Which solvable potential comes closest to a Martin-type power law for bottomonium?

In the continuum in three dimensions, H = −0.2∇² + V(r), in GeV and GeV⁻¹, for two quarks of mass 5, with V(r) = 7r^(1/10) − 8. With n radial nodes, bound the levels (n = 1, ℓ = 0), (n = 0, ℓ = 2), (n = 1, ℓ = 1) and (n = 2, ℓ = 0) by pointwise comparison with solvable potentials. Errors, in brackets, are relative to the kinetic energy.

Bounds are rounded outwards (lower ones down, upper ones up). Errors and the gap come from the printed numbers.

Let U be V plus the centrifugal term. If U − W ≥ c everywhere, min–max puts each level above c plus W's level, and U − W ≤ c puts it below. Each c is proved in interval arithmetic, for rounded parameters. Only some of the forms tried are listed. On each side the last is the best, leaving aside any that barely improves on a simpler one. Errors are measured from the middle of the node count's interval.

For n = 1, ℓ = 0, U = 7r^(1/10) − 8, and a validated node count gives −0.1126 < E < −0.1125, with a kinetic energy near 0.376.
- The Coulomb form, W = 0.2[s(s − 1)/r² − b/r], has the level 0.2[−b²/(2n + 2s)²]. With s = 1 and b = 5.39: W = −1.078/r and U − W ≥ 0.0082, tightest at r ≈ 1.5. Adding 0.2[−(5.39/4)²] ≈ −0.3632 gives E ≥ −0.355 (64%).
- The Pöschl–Teller form, W = 0.2[α²s(s − 1)/sinh²(αr) − α²b(b + 1) sech²(αr)], has the level 0.2[−α²(b − s − 2n)²] if b > s + 2n. With α = 0.57, s = 0.83 and b = 4.36: W = −0.009168678/sinh²(0.57r) − 1.518556608 sech²(0.57r) and U − W ≥ −0.0126, tightest at r ≈ 0.33 and 2.6. Adding 0.2[−(0.57·1.53)²] ≈ −0.1521 gives E ≥ −0.165 (14%).
- From below, the search found no gain from moving s away from 1 in the Coulomb form.
- The oscillator form, W = 0.2[s(s − 1)/r² + b²r²], has the level 0.2[b(4n + 2s + 1)]. With s = 1 and b = 0.552: W = 0.0609408r² and U − W ≤ −0.7091, tightest at r ≈ 2.5. Adding 0.2[0.552·7] ≈ 0.7728 gives E ≤ 0.064 (47%).
- The trigonometric Rosen–Morse form, W = 0.2[s(s − 1)α²/sin²(αr) − bα cot(αr)], has the level 0.2[−b²/(2n + 2s)² + α²(n + s)²] inside a wall at π/α. With α = 0.54, s = 1.49 and b = 4.63: W = 0.042579432/sin²(0.54r) − 0.50004 cot(0.54r) and U − W ≤ −0.2537, tightest at r ≈ 0.45 and 2.9. Adding 0.2[1.3446² − (4.63/4.98)²] ≈ 0.18871 gives E ≤ −0.064 (13%).
- From above, the search found no gain from moving s away from 1 in the oscillator form.
The gap is 27%. This is how far the two best curves lie from U:
r | 0.32 | 0.91 | 2.4 | 3.2 | 4.1
probability inside r | 2% | 15% | 50% | 84% | 98%
Pöschl–Teller, below | 0.0004 | 0.152 | 0.003 | 0.027 | 0.129
trigonometric Rosen–Morse, above | 0.076 | 0.069 | 0.011 | 0.006 | 0.127

For n = 0, ℓ = 2, U = 7r^(1/10) − 8 + 1.2/r², and a validated node count gives 0.00199 < E < 0.00200, with a kinetic energy near 0.381.
- Coulomb, with s = 3 and b = 8.29: W = 1.2/r² − 1.658/r and U − W ≥ 0.3278, tightest at r ≈ 2.2. Adding 0.2[−(8.29/6)²] ≈ −0.381801 gives E ≥ −0.055 (15%).
- Pöschl–Teller, with α = 0.33, s = 2.59 and b = 6.57: W = 0.089692218/sinh²(0.33r) − 1.083226122 sech²(0.33r) and U − W ≥ 0.34122, tightest at r ≈ 1.5 and 3.1. Adding 0.2[−(0.33·3.98)²] ≈ −0.34500 gives E ≥ −0.0038 (1.5%).
- Oscillator, with s = 3 and b = 0.55: W = 1.2/r² + 0.0605r² and U − W ≤ −0.7063, tightest at r ≈ 2.5. Adding 0.2[0.55·7] ≈ 0.7700 gives E ≤ 0.064 (16%).
- Trigonometric Rosen–Morse, with α = 0.34, s = 3.64 and b = 9.39: W = 0.222173952/sin²(0.34r) − 0.63852 cot(0.34r) and U − W ≤ 0.0324, tightest at r ≈ 1.4 and 3.0. Adding 0.2[1.2376² − (9.39/7.28)²] ≈ −0.02640 gives E ≤ 0.0060 (1.1%).

For n = 1, ℓ = 1, U = 7r^(1/10) − 8 + 0.4/r², and a validated node count gives 0.1146 < E < 0.1147, with a kinetic energy near 0.386.
- Coulomb, with s = 2 and b = 8.29: W = 0.4/r² − 1.658/r and U − W ≥ 0.3278, tightest at r ≈ 2.2. Adding 0.2[−(8.29/6)²] ≈ −0.381801 gives E ≥ −0.055 (44%).
- Pöschl–Teller, with α = 0.35, s = 1.65 and b = 6.77: W = 0.02627625/sinh²(0.35r) − 1.28877105 sech²(0.35r) and U − W ≥ 0.3327, tightest at r ≈ 0.89 and 3.6. Adding 0.2[−(0.35·3.12)²] ≈ −0.2385 gives E ≥ 0.094 (5.3%).
- Oscillator, with s = 2 and b = 0.444: W = 0.4/r² + 0.0394272r² and U − W ≤ −0.5401, tightest at r ≈ 3.2. Adding 0.2[0.444·9] ≈ 0.7992 gives E ≤ 0.260 (38%).
- Trigonometric Rosen–Morse, with α = 0.36, s = 2.66 and b = 8.1: W = 0.114452352/sin²(0.36r) − 0.5832 cot(0.36r) and U − W ≤ 0.0285, tightest at r ≈ 0.93 and 3.7. Adding 0.2[1.3176² − (8.1/7.32)²] ≈ 0.1023 gives E ≤ 0.131 (4.2%).

For n = 2, ℓ = 0, U = 7r^(1/10) − 8, and a validated node count gives 0.2279 < E < 0.2280, with a kinetic energy near 0.392.
- Pöschl–Teller, with α = 0.41, s = 0.78 and b = 6.71: W = −0.005769192/sinh²(0.41r) − 1.739300442 sech²(0.41r) and U − W ≥ 0.2836, tightest at r ≈ 0.35 and 3.8. Adding 0.2[−(0.41·1.93)²] ≈ −0.1252 gives E ≥ 0.158 (18%).
- Oscillator, with s = 1 and b = 0.368: W = 0.0270848r² and U − W ≤ −0.3912, tightest at r ≈ 3.9. Adding 0.2[0.368·11] ≈ 0.8096 gives E ≤ 0.419 (49%).
- Trigonometric Rosen–Morse, with α = 0.38, s = 1.74 and b = 6.42: W = 0.037185888/sin²(0.38r) − 0.48792 cot(0.38r) and U − W ≤ 0.0311, tightest at r ≈ 0.55 and 4.3. Adding 0.2[1.4212² − (6.42/7.48)²] ≈ 0.2566 gives E ≤ 0.288 (15%).

By these comparisons, the step from (n = 1, ℓ = 0) up to (n = 0, ℓ = 2) is between 0.06 and 0.18, which proves their order.